Quantum Max Cut on a graph with 7 vertices and 13 edges

On 7 qubits, hᵢⱼ = (1 − SWAPᵢⱼ)/2 projects on a singlet. Bound the top eigenvalue λ of Σ hᵢⱼ over the 13 edges 1–2, 1–6, 2–3, 2–4, 2–6, 2–7, 3–4, 3–6, 4–5, 4–6, 5–6, 5–7, 6–7.

Bounds are rounded outwards (lower ones down, upper ones up). Percentages come from the printed bounds, and the share of λ that the matching achieves is rounded down.

Any state's score bounds λ from below. A maximum cut, {1,3,4,7} | {2,5,6}, misses 2–6, 3–4, 5–6, and scores 10/2 as a product state. Singlets on the matching 2–7, 3–6, 4–5 leave 1/4 on the other edges, and score 3 + 10/4 = 5.5.

From above, a star of d edges has Σh ≤ (d+1)/2, so the positive parts of 2⟨h⟩ − 1 form a fractional matching. Its dual, yᵢ + yⱼ ≥ 1 with y = 1/2 on every vertex, gives λ ≤ (13 + 3.5)/2 = 8.25.

Squares of Hermitian operators are nonnegative, and expand by h² = h and {hᵢⱼ, hᵢₖ} = (hᵢⱼ + hᵢₖ − hⱼₖ)/2.
  (6 − 3(h₁₂ + h₂₆ + h₂₇) − 2(h₂₃ + h₂₄))² = 36 − 12(h₁₂ + h₂₆ + h₂₇) − 9(h₂₃ + h₂₄) − 3(h₁₃ + h₁₄ + h₃₆ + h₃₇ + h₄₆ + h₄₇) − 4.5(h₁₆ + h₁₇ + h₆₇) − 2h₃₄, weight 14
  (6 − 4h₄₅ − 3(h₅₆ + h₅₇))² = 36 − 20h₄₅ − 16.5(h₅₆ + h₅₇) − 6(h₄₆ + h₄₇) − 4.5h₆₇, weight 11
  (6 − 3(h₁₆ + h₃₆) − (h₄₆ + h₅₆) − 2h₆₇)² = 36 − 16.5(h₁₆ + h₃₆) − 6.5(h₄₆ + h₅₆) − 12h₆₇ − 4.5h₁₃ − 1.5(h₁₄ + h₁₅ + h₃₄ + h₃₅) − 3(h₁₇ + h₃₇) − 0.5h₄₅ − (h₄₇ + h₅₇), weight 6
  (6 − 4h₂₇ − 3(h₅₇ + h₆₇))² = 36 − 20h₂₇ − 16.5(h₅₇ + h₆₇) − 6(h₂₅ + h₂₆) − 4.5h₅₆, weight 3
  (3 − 2(h₁₂ + h₁₆ + h₂₆))² = 9 − 6(h₁₂ + h₁₆ + h₂₆), weight 11
  (3 − 2(h₂₃ + h₂₄ + h₃₄))² = 9 − 6(h₂₃ + h₂₄ + h₃₄), weight 18
  (3 − 2(h₃₄ + h₃₆ + h₄₆))² = 9 − 6(h₃₄ + h₃₆ + h₄₆), weight 15
The weighted sum is ≥ 0, with constant 14×36 + 11×36 + 6×36 + 3×36 + 11×9 + 18×9 + 15×9 = 1620. Dropping non-edges, each coefficient of −h should reach 234:
  1–2: 14×12 + 11×6 = 234
  1–6: 14×4.5 + 6×16.5 + 11×6 = 228, short by 6
  2–3: 14×9 + 18×6 = 234
  2–4: 14×9 + 18×6 = 234
  2–6: 14×12 + 3×6 + 11×6 = 252
  2–7: 14×12 + 3×20 = 228, short by 6
  3–4: 14×2 + 6×1.5 + 18×6 + 15×6 = 235
  3–6: 14×3 + 6×16.5 + 15×6 = 231, short by 3
  4–5: 11×20 + 6×0.5 = 223, short by 11
  4–6: 14×3 + 11×6 + 6×6.5 + 15×6 = 237
  5–6: 11×16.5 + 6×6.5 + 3×4.5 = 234
  5–7: 11×16.5 + 6×1 + 3×16.5 = 237
  6–7: 14×4.5 + 11×4.5 + 6×12 + 3×16.5 = 234
Since h ≤ 1, λ ≤ (1620 + 26)/234 < 7.0342.

Diagonalization certifies 6.54062 ≤ λ ≤ 6.54063. Measured from the lower end, the stars are 26% off and these squares 7.5%. At level k of a hierarchy, a semidefinite program finds the best sum of squares of degree-k polynomials in Paulis or swaps:
  Pauli level 1 (21 moments): λ ≤ 8.6065, 32% off
  swap level 1 (126 moments): λ ≤ 6.5603, 0.30% off
  Pauli level 2 (126 moments): λ ≤ 6.5460, 0.082% off
  swap level 2 (231 moments, 1 s): λ ≤ 6.54063, <0.001% off

Uncertified ⟨h⟩ at swap level 1 (in brackets, the top eigenstate): 0.65 (0.63) on 1–2, 0.67 (0.67) on 1–6, 0.46 (0.50) on 2–3, 0.56 (0.56) on 2–4, 0.04 (0.03) on 2–6, 0.66 (0.67) on 2–7, 0.32 (0.24) on 3–4, 0.69 (0.71) on 3–6, 0.82 (0.84) on 4–5, 0.32 (0.36) on 4–6, 0.23 (0.20) on 5–6, 0.61 (0.61) on 5–7, 0.53 (0.52) on 6–7. The relaxation puts 7.543 on the 21 pairs within {1…7}, where a total spin ≥ 1/2 allows (7 − 1)(7 + 3)/8 = 7.5. That constraint alone gives 6.5576, closing 14% of the gap.

Total spin 7/2 scores 0. For each lower total spin S, the top eigenvalue, and its bound from swap level 1 with ⟨hS²⟩ = S(S+1)⟨h⟩ imposed:
  S = 5/2, irrep [6,1], dimension 7 − 1 = 6: 3.5; bound 3.501
  S = 3/2, irrep [5,2], dimension 21 − 7 = 14: 5.634; bound 5.635
  S = 1/2, irrep [4,3], dimension 35 − 21 = 14: 6.541; bound 6.546
Only S = 1/2 has a bound reaching λ.

By the printed squares alone, the matching achieves 5.5/7.0342 ≥ 78.1% of λ.